A lower bound on the ²S energy of Br³²⁺, starting from three moments of the distance between electrons

In Br³²⁺, N = 3 electrons move around a fixed nucleus of charge Z = 35. In atomic units their nonrelativistic Hamiltonian is H = Σ h_i + Σ 1/r_ij, with h = −½∇² − Z/r and the second sum over the 3 pairs. We bound E, the lowest energy with total spin S = 1/2, orbital angular momentum L = 0 and even parity, in the continuum and not just in a basis set. H conserves those and the z components of S and L, so we fix them all. States and levels of H always mean those of this sector. Working is shown rounded, but the final bounds have been verified in interval arithmetic from the exact integrals. Bounds on E are rounded outwards, and the windows between them come from the printed numbers. Some other working uses unrounded values, so its last digits may not match, and a number printed as zero may only be small.

Shells and pairs
The levels of h are −Z²/2n², which is −612.5 for the K shell (1s) and −153.125 for the L shell (2s and 2p). Call everything orthogonal to them external, or X. There h ≥ −Z²/18 = −68.06. The lowest occupation of the shells is K²L, with a one-electron energy of −(9/8)Z² = −1378.125. Its only ²S term comes from the configuration 1s² 2s.

The mean of any function of r₁₂ in a pair state is a combination of the direct and exchange radial integrals F^k and G^k of its k-th Legendre component. For Z = 1 these are:
integral | r₁₂ | 1/r₁₂ | 1/r₁₂²
F⁰(1s,1s) | 35/16 | 5/8 | 2/3
F⁰(1s,2s) | 1007/162 | 17/81 | 0.09007
G⁰(1s,2s) | −896/19683 | 16/729 | 512/10935

They scale as 1/Z, Z and Z². Here are the pair states at Z = 35, with the mean number of pairs that the ²S term has in each.
pair | number | integrals | ⟨r₁₂⟩ | ⟨1/r₁₂⟩ | ⟨1/r₁₂²⟩
1s² ¹S | 1 | F⁰ | 0.06250 | 21.88 | 816.7
1s2s ¹S | 1/2 | F⁰ + G⁰ | 0.1763 | 8.114 | 167.7
1s2s ³S | 3/2 | F⁰ − G⁰ | 0.1789 | 6.578 | 52.98

The upper bound
Summed over the pairs, the repulsion is 21.88 + (1/2)·8.114 + (3/2)·6.578 = 35.80, so the hydrogenic state has the energy −1342.33. With Z − q in place of Z in its orbitals, it has −(9/8)(Z² − q²) + 1.023(Z − q). That is least at q = 0.455, and gives E ≤ −1342.55. Hydrogenic orbitals with the separate charges 34.7 for 1s and 34 for 2s, made orthogonal in order of n, give E ≤ −1342.64.

A first lower bound
Bazley's inequality says that 1/r₁₂ ≥ Π(Π r₁₂ Π)⁻¹Π for any projector Π on pair states. For each pair we may choose Π according to where the other electrons are, since that commutes with everything that acts on the pair. Take Π to project on the KK or KL pair states, whichever makes the number of K electrons 2, and Π = 0 if neither does. The resulting Hamiltonian conserves the occupation of the shells. With two K electrons, each pair within the K and L shells keeps a repulsion of 1/⟨r₁₂⟩. All other pairs keep nothing.

In K²L the repulsion kept is 16.00 + (1/2)·5.672 + (3/2)·5.590 = 27.22, which gives an energy of −1350.90. Each other occupation that occurs in the sector has a floor under its energy.
occupation | one-electron energy ≥ | lowest term | repulsion kept | floor
K²X | −1293.06 | 1s² ¹S | 16.00 | −1277.06
KL² | −918.75 | – | 0 | −918.75
KLX | −833.68 | – | 0 | −833.68
KX² | −748.61 | – | 0 | −748.61
L³ | −459.38 | – | 0 | −459.38
L²X | −374.31 | – | 0 | −374.31
LX² | −289.24 | – | 0 | −289.24
The only remaining occupation that symmetry doesn't rule out is X³, with a floor of −204.17.
Every floor is higher, so E ≥ −1350.91.

Spending the spare energy
The other occupations have energy to spare, and we can trade it for more repulsion in the lowest one. Write V = 1/r₁₂, W = Π(Π r₁₂ Π)⁻¹Π and Q = 1 − Π. Bazley's inequality loses Δ = ΠVΠ − W. For any operator Y, expanding (1 − r₁₂Y)†V(1 − r₁₂Y) ≥ 0 gives V ≥ Y + Y† − Y†r₁₂Y. With Y = (1 − τ)W + τVΠ, that is V ≥ ΠVΠ − (1 − τ)²Δ + τ(QVΠ + ΠVQ). The last term takes the pair out of Π, and we remove it by completing a square with any κ > 0:
V ≥ ΠVΠ − (1 − τ)²Δ − τ²σ²/κ − κQ, where σ² = ΠV²Π − (ΠVΠ)².
The best τ is Δκ/(Δκ + σ²), which recovers τΔ. In return, a pair that is outside Π now attracts with strength κ. We use this only where the other electrons' shells are those of K²L less a pair in Π, with its own κ and τ for KK and KL pairs, and keep Bazley's inequality elsewhere.

For example, 1s2s ³S has Δ = 6.578 − 1/0.1789 = 0.988 and σ² = 52.98 − 6.578² = 9.71. For small κ a class of pairs recovers about κΔ²/σ². Q can be divided as well. Let a pair with both electrons external pay κ′ in place of κ. If σ′² is the share of σ² that comes from such states, then σ²/κ becomes (σ² − σ′²)/κ + σ′²/κ′. Finding σ′² takes further exact integrals, beyond the three moments. Summed over the pairs:
pairs | Δ | σ² | σ′² | Δ²/σ²
KK | 5.88 | 338 | 235 | 0.10
KL | 2.70 | 65.5 | 24.1 | 0.11

Each other occupation pays for every pair whose removal leaves the same shells as removing a pair from K²L. Its spare energy, the height of its floor above −1350.90, has to cover both that payment and the gain in the bound.
occupation | spare energy | payment
K²X | 73.85 | 2κ_KL
KL² | 432.2 | 2κ_KK + κ_KL
KLX | 517.2 | κ_KK + κ_KL
KX² | 602.3 | κ′_KL
L³ | 891.5 | 3κ_KK
L²X | 976.6 | 2κ_KK
LX² | 1062 | κ′_KK

The occupation with the least to spare for each payment is K²X. A unit of its spare energy buys at first 0.11/2 = 0.056 from KL pairs, if κ′ = κ. It pays nothing for KK pairs, so only the other occupations limit κ_KK. We optimize the prices in several forms, to two digits, and note which occupation has the least left over.
form | κ_KK | κ_KL | κ′_KK | κ′_KL | least left over | gain
all equal | 35 | 35 | 35 | 35 | K²X | 3.82
only KK pairs | 210 | 0 | 210 | 0 | KL² | 4.61
only KL pairs | 0 | 36 | 0 | 36 | K²X | 1.62
κ′ = κ in each class | 190 | 33 | 190 | 33 | K²X | 6.07
all free | 190 | 33 | 1000 | 590 | K²X | 7.01

The proof
KK pairs: σ²/κ is 103/190 + 235/1000 = 0.779, so take τ = 0.88 ≈ 5.88/(5.88 + 0.779). The loss is 0.12²·5.88 + 0.88²·0.779 = 0.688.
KL pairs: σ²/κ is 41.4/33 + 24.1/590 = 1.30, so take τ = 0.68 ≈ 2.70/(2.70 + 1.30). The loss is 0.32²·2.70 + 0.68²·1.30 = 0.876.
So K²L keeps a repulsion of 35.80 − 1.57 = 34.23, for an energy of −1343.89. After paying, the lowest other floors are −1277.06 − 2·33 = −1343.06 for K²X, −748.61 − 590 = −1338.61 for KX² and −918.75 − 2·190 − 33 = −1331.75 for KL².

Result
−1343.90 ≤ E ≤ −1342.64. The window of 1.26 is 3.5% of the hydrogenic state's repulsion, where Bazley's inequality alone left 8.27.